Interstitial ordering on the tetragonal lattice of chains, with V₁, V₂, V₃ and V₄

The infinite tetragonal lattice of chains consists of the integer points (x, y, z), with metric R² = 3x² + 3y² + z². Each site has an occupation n = 0 or 1, and H = Σ V nᵢnⱼ, counting each pair once, with couplings labelled by symmetry class. The particles model guest atoms in the parallel tunnels of a framework, ignoring any lower symmetry of the host.

class | R² | example | pairs per site
1 | 1 | (0,0,0) to (0,0,1) | 1
2 | 3 | (0,0,0) to (1,0,0) | 2
3 | 4 | (0,0,0) to (1,0,1), Δz = ±1 | 4
4 | 6 | (0,0,0) to (1,1,0) | 2

Bound the least energy per site E₀ at each filling θ from 0 to 1/2, for (V₁, V₂, V₃, V₄) = (−6, −1, 1, 1) and (5, 5, 2, 2).

With spatial averages θ = ⟨n⟩ and P = ⟨nᵢnⱼ⟩, the energy per site is E = V₁P₁ + 2V₂P₂ + 4V₃P₃ + 2V₄P₄. An inequality that holds in every state of a small cluster can be averaged over all the cluster's symmetry images. That makes it a linear constraint on these moments in any configuration, periodic or not. Below, a, b, c, … are the values on a cluster's sites, in order, and brackets give the classes of their pairs. Coexisting domains of two structures attain the chord between their points (θ, E). Kanamori's method proves a chord to be E₀ by writing E minus the chord as a sum of nonnegative terms.

For (−6, −1, 1, 1), E = −6P₁ − 2P₂ + 4P₃ + 2P₄. A search of periodic cells suggests these structures, with moments (θ, P₁, P₂, P₃, P₄):
I: the empty lattice; (0, 0, 0, 0, 0); E = 0
II: particles only at (0,0,0), with periods (0,0,1), (2,0,0), (0,2,0) (4-site cell); (1/4, 1/4, 0, 0, 0); E = −3/2
III: particles only where y ≡ 0 mod 2 (2-site cell); (1/2, 1/2, 1/4, 1/4, 0); E = −5/2

On the pair a (0,0,0), b (0,0,1) [in class 1], L₁ = ⟨b(1−a)⟩ = θ − P₁ ≥ 0.
On the right triangle a (0,0,0), b (1,0,0), c (0,0,1) [ac in class 1; ab in 2; bc in 3], the integer N = b+c−a has ⟨N⟩ = θ and ⟨N²⟩ = 3θ − 2P₁ − 2P₂ + 2P₃, so N(N−1) ≥ 0 gives L₂ = θ − P₁ − P₂ + P₃ ≥ 0.
Chord I–II is exact, as E + 6θ = 4L₁ + 2L₂ + 2P₃ + 2P₄ ≥ 0.
On the square a (0,0,0), b (1,0,0), c (0,1,0), d (1,1,0) [ab, ac, bd, cd in 2; ad, bc in 4], N = a+b+c+d has ⟨N⟩ = 4θ and ⟨N²⟩ = 4θ + 8P₂ + 4P₄, so (N−1)(N−2) ≥ 0 gives L₃ = 1 − 4θ + 4P₂ + 2P₄ ≥ 0.
Chord II–III is exact, as E − (−4θ − 1/2) = 2L₁ + 4L₂ + (1/2)L₃ + P₄ ≥ 0.

So at chemical potential μ the ground state has θ = 1/4 for −6 < μ < −4. A linear program at fixed θ also bounds E₀, starting from the range that the one-site moment leaves each term alone (Fréchet's inequalities). The table gives its bound at the θ of II and III as larger clusters are admitted, and the worst gap there, relative to the 2 by which III beats a random arrangement with the same θ, which has E = −1/2.

θ | 1/4 | 1/2 | gap
each term alone (Fréchet) | −2 | −4 | 75%
plus L on ≤ 3 sites | −3/2 | −3 | 25%
plus L on ≤ 4 sites | −3/2 | −5/2 | 0

For (5, 5, 2, 2), E = 5P₁ + 10P₂ + 8P₃ + 4P₄. The candidates are:
I: θ = 0, E = 0
IV: particles only at (0,0,0), with periods (0,0,2), (1,1,1), (1,−1,1) (4-site cell); (1/4, 0, 0, 0, 0); E = 0
V: particles only where y + z ≡ 0 mod 2 (2-site cell); (1/2, 0, 1/4, 1/4, 0); E = 9/2

Chord I–IV is exact, as E = 5P₁ + 10P₂ + 8P₃ + 4P₄ ≥ 0.
On the tetrahedron a (0,0,0), b (1,1,0), c (1,0,1), d (0,1,1) [ac, ad, bc, bd in 3; ab, cd in 4], N = a+b+c+d has ⟨N⟩ = 4θ and ⟨N²⟩ = 4θ + 8P₃ + 4P₄, so (N−1)(N−2) ≥ 0 gives L₄ = 1 − 4θ + 4P₃ + 2P₄ ≥ 0.
On the rectangle a (0,0,0), b (1,0,0), c (0,0,1), d (1,0,1) [ac, bd in 1; ab, cd in 2; ad, bc in 3], N = a+b+c+d has ⟨N⟩ = 4θ and ⟨N²⟩ = 4θ + 4P₁ + 4P₂ + 4P₃, so (N−1)(N−2) ≥ 0 gives L₅ = 1 − 4θ + 2P₁ + 2P₂ + 2P₃ ≥ 0.
Chord IV–V is exact, as E − (18θ − 9/2) = (5/4)L₃ + (3/4)L₄ + (5/2)L₅ ≥ 0.
So θ = 1/4 for 0 < μ < 18. At θ = 1/2 the linear program's bound, with Fréchet's inequalities always kept, drops from 9/2 to 13/4 without L₃, 15/4 without L₄ and 2 without L₅. No other single L matters there.

The searches whose results were kept took 0.01 s, with candidate clusters and inequalities already listed.